Bounds on the spin states of a dimer of edge-sharing t₂g ions with two electrons

The cluster has six orbitals and two electrons, with model parameters in eV:
- ions A and B: orbitals xz, yz and xy at ε = 0, with xz and yz raised by 0.5; U = 5, J = 0.8
Each atom has Σ εᵢnᵢ + U Σ nᵢ↑nᵢ↓, plus Kanamori's (U − 5J/2)nᵢnⱼ − 2J Sᵢ·Sⱼ + J(c†ᵢ↑c†ᵢ↓cⱼ↓cⱼ↑ + h.c.) for each pair of its orbitals. The hopping −t Σσ (c†ᵢσ cⱼσ + h.c.) has t = 0.2 for A(xy)–B(xy); t = −0.2 for A(xz)–B(yz) and A(yz)–B(xz).

E(S) is this finite model's lowest energy with total spin S. Which spin is lowest, and how much of the Hilbert space does a proof need?

Bounds are rounded outwards (lower ones down, upper ones up, after a tiny safety margin that can shift even round values). Unless stated otherwise, differences and percentages come from the printed numbers, and those marked ≤ are rounded up.

Write n(s) for an atom with n electrons and spin s. The atomic multiplets used below are
- A and B: 0(0) at 0; 1(1/2) at 0 and 0.5; 2(0) at 4.454, 5.2 and 7.346

Sort the states of spin S into classes by the multiplet on each atom, merging classes that differ by a symmetry of the bond pattern. If a state's parts have lengths xₖ, then ⟨H⟩ ≥ Σ fₖxₖ² − 2Σ τₖₗxₖxₗ, where fₖ is class k's atomic energy and τₖₗ, for l < k, is the norm of the hopping between two classes. So this comparison matrix's lowest eigenvalue bounds E(S) from below. H also conserves the parity of the electron count in each of {A(xz), B(yz)}, {A(yz), B(xz)} and {A(xy), B(xy)}, so each parity sector can have its own matrix, and E(S) is at least the least of their bounds. Numerically a lowest state lies in (even, even, even) for S = 0 and 1. There the matrix has five classes for S = 0 and two classes for S = 1.

class | A B | f | τ to earlier rows, S = 0 | τ to earlier rows, S = 1 | x² at the bound, S = 0 | true weight
1 | 1(1/2) 1(1/2) | 0 | – | – | 0.992 | 0.993
2 | 1(1/2) 1(1/2) | 1 | – | – | 0.0005 | 0.00003
3 | 2(0) 0(0) | 4.454 | 0.360 to 1, 0.174 to 2 | no such state | 0.007 | 0.006
4 | 2(0) 0(0) | 5.2 | 0.400 to 2 | no such state | <10⁻⁵ | <10⁻⁵
5 | 2(0) 0(0) | 7.346 | 0.174 to 1, 0.360 to 2 | no such state | 0.0006 | 0.0005

With their entries unrounded, the matrices' lowest eigenvalues are at least −0.0336 and −0.0001. Next, keep all states below a cut in f. Alone they give an upper bound. Keeping their coupling to the rest, whose own block is replaced by floors from its comparison matrix, gives a lower bound. For S = 0 the cuts keep 5, 9 and 19 of 21 states. The last row is a verified diagonalization, and the others took 0.08 s in all.

method | E(0) | E(1)
classes by charge alone | ≥ −0.036 | ≥ −0.051
classes by multiplet | ≥ −0.034 | ≥ −0.001
classes by multiplet and parity | ≥ −0.034 | ≥ −0.001
cut at 1 eV | [−0.034, 0.001] | [−0.001, 0.001]
cut at 3 eV | [−0.034, 0.001] | [−0.001, 0.001]
cut at 6 eV | [−0.034, −0.029] | [−0.001, 0.001]
all states | [−0.0331, −0.0330] | [−0.0001, 0.0001]

For S = 0 the multiplet bound in the sector shown misses the last row's upper end by 0.0006 eV, or 1.8% of |E(0)|, which measures the gain from hopping. Making the true state's couplings between classes all negative accounts for 97% of the unrounded slack; that part is interference around loops of classes. The ground state is a singlet, and the triplet is 32.9 to 33.2 meV higher. Given its upper bound, the rows down to classes by multiplet already exclude the other spin shown.

With every hopping scaled, the bound by multiplet and parity and a numerical eigenvector give these brackets.

factor | E(0) | E(1) | width/|E(0)|
0.25 | [−0.00208, −0.00207] | [−0.00001, 0.00001] | –
0.5 | [−0.00834, −0.00830] | [−0.00001, 0.00001] | ≤0.49%
1.5 | [−0.0763, −0.0738] | [−0.00001, 0.00001] | 3.4%
2 | [−0.1377, −0.1298] | [−0.00001, 0.00001] | 6.1%